Bose–Bose mixture on the sawtooth chain at filling 1/2 + 1/2

Each site of the infinite sawtooth chain (a base chain of A sites, with a tip B joined to both ends of each base bond) holds any number of bosons a and b, with n = n_a + n_b. An A site (1/2 of all) has 2 tip bonds and 2 base bonds, and a B site has 2 tip bonds.
H = −Σ_tip K_ij − 2 Σ_base K_ij + Σ u_i, with K_ij = a_i†a_j + b_i†b_j + h.c. and u = 10n_a(n_a − 1) + 10n_b(n_b − 1) − 10n_a n_b.
Bound e, the lowest energy per site at mean density ⟨n_a⟩ = 1/2 and ⟨n_b⟩ = 1/2.

Bounds and percentage ranges are rounded outwards (lower ends down, upper ends up), and the tail's coefficients down. Gaps and other percentages come from the printed numbers.

Anderson's bound writes H as a sum of overlapping cluster Hamiltonians h, each at least its lowest level. A chemical potential handles the density: replacing u by v = u + 6.77n shifts e by 6.77. Each h conserves N = Σ n, so small N can be diagonalized (levels at or near the minimum are rounded down, to certified floors). For the tail of large N, h is bounded by a sum of one-site floors, since ±K_ij ≤ n_i + n_j, and minimizing over the composition gives u ≥ (5/2)n² − 10n.
A tip bond, from A to B, has h = −K₁₂ + (1/6)v₁ + ½v₂. On |0, ab⟩, |b, a⟩, |a, b⟩, |ab, 0⟩ it is [1.77, −1, −1, 0; −1, 677/150, 0, −1; −1, 0, 677/150, −1; 0, −1, −1, 0.59]. For N = 0…5 the lowest levels, with their (N_a, N_b), are 0, 0.749 (1, 0), −0.0009 (1, 1), 1.405 (2, 1), 1.043 (2, 2), 3.405 (3, 2). For whole n the floor is (5/12)n² − (923/600)n ≥ 2n − 7.4867 on A and 1.25n² − 2.615n ≥ 2n − 4.23 on B, so h ≥ 2N − 11.7167, which is at least 0.2833 from N = 6 on.
A base bond has h = −2K₁₂ + (1/3)(v₁ + v₂). On |a, b⟩, |ab, 0⟩ (symmetrized) it is [677/150, −4; −4, 1.18]. For N = 0…6 the lowest levels, with their (N_a, N_b), are 0, 0.257 (1, 0), −1.4867 (1, 1), −0.606 (2, 1), −1.4862 (2, 2), 1.237 (3, 2), 2.24 (3, 3). For whole n the floor is (5/6)n² − (923/300)n ≥ 3n − 823/75 on each end, so h ≥ 3N − 1646/75, which is at least −0.9467 from N = 7 on.
So e ≥ −6.77 − 0.0009 + 1/2 × (−1.4867) ≥ −7.515.

Trial states bound e from above. The best Gutzwiller product of one-site states that was found has probabilities P(0), P(1), … ≈ 0.217, 0.281, 0.438, 0.059, 0.005, <0.001, … with |⟨a⟩| = 0.65 and |⟨b⟩| = 0.65 on A, and 0.610, 0.141, 0.243, 0.006, <0.001, … with |⟨a⟩| = 0.38 and |⟨b⟩| = 0.38 on B. From its unrounded amplitudes, on-site energy −3.249 and hopping −2.685 give e ≤ −5.934. Products of clusters of 2 and 1 sites, holding 1/2 of the base bonds, give −6.016. Matrix-product states of bond dimension 2, 4 and 8 give −6.145, −6.262 and −6.299.

In the table, a cluster's bonds first have equal weights within a class, each with its share of its ends. Then each u, n_a, n_b and bond gets its own weight. The chemical potential is optimized for every entry. Sectors up to the listed N are certified one by one, on symmetric states, which hold the lowest level by Perron–Frobenius. An asterisk means that the tail's floor is reached, so a higher N could do better. Gaps from the reweighted bounds to −6.299 are relative to T = 2.86, the size of the hopping energy in the matrix-product state.
clusters | sites | N ≤ | states in the largest sector | e ≥ (equal) | e ≥ (reweighted) | gap | seconds
bonds | 2, 2 | 18 | 100 | −7.515 | −7.298* | 35% | 3
pairs of adjacent bonds of one class | 3, 3, 3 | 17 | 1250 | −7.038 | −6.849 | 19% | 30
triangles | 3 | 11 | 300 | −6.993 | −6.993 | 24% | 2

Once averaged over the lattice's symmetries, a state has the same ⟨n⟩, ⟨u⟩ and ⟨K⟩ throughout each class, and reweighting exploits that. The optimum of the equally weighted pairs of adjacent bonds of one class has these uncertified averages (leaving out a cluster whose bonds' best weights are nearly 0, where any missing share lies):
part | averages | its best share of the class's u or K
α: 1 B site of degree 2 | ⟨n⟩ = 0.42, ⟨u⟩ = −1.35 | 1.00
β: 2 A sites of degree 1 | ⟨n⟩ = 1.79, ⟨u⟩ = −8.13 | 0.14
2 tip bonds α–β | ⟨K⟩ = 1.10 | 0.99
γ: 1 A site of degree 2 | ⟨n⟩ = 1.65, ⟨u⟩ = −4.85 | 0.53
δ: 2 A sites of degree 1 | ⟨n⟩ = 1.69, ⟨u⟩ = −5.57 | 0.33
2 base bonds γ–δ | ⟨K⟩ = 2.49 | 1.00
After reweighting, ⟨u⟩ = −2.08 on B sites, ⟨u⟩ = −4.96 on A sites, ⟨K⟩ = 1.33 on tip bonds and ⟨K⟩ = 2.00 on base bonds. Leaving the weights of n, of u or of the bonds unoptimized gives −7.012, −7.014 or −6.906. With all weights free, also making equivalent sites agree on every P(n) up to n = 4 gives −6.839. Thus −6.839 ≤ e ≤ −6.299, and the Gutzwiller bound is too high by 12% to 32% of T.

With the hopping scaled by s, using reweighted triangles:
s | e ≥ | Gutzwiller e ≤
1/4 | −5.133 | −4.999
1/2 | −5.538 | −5.018
3/4 | −6.180 | −5.351
5/4 | −7.920 | −6.672
3/2 | −8.918 | −7.516
2 | −11.044 | −9.399
As e is concave in s, the true hopping energy at s = 1 is at least (−11.044 + 6.299)/1 = −4.745 and at most (−6.299 + 5.133)/0.75 < −1.554.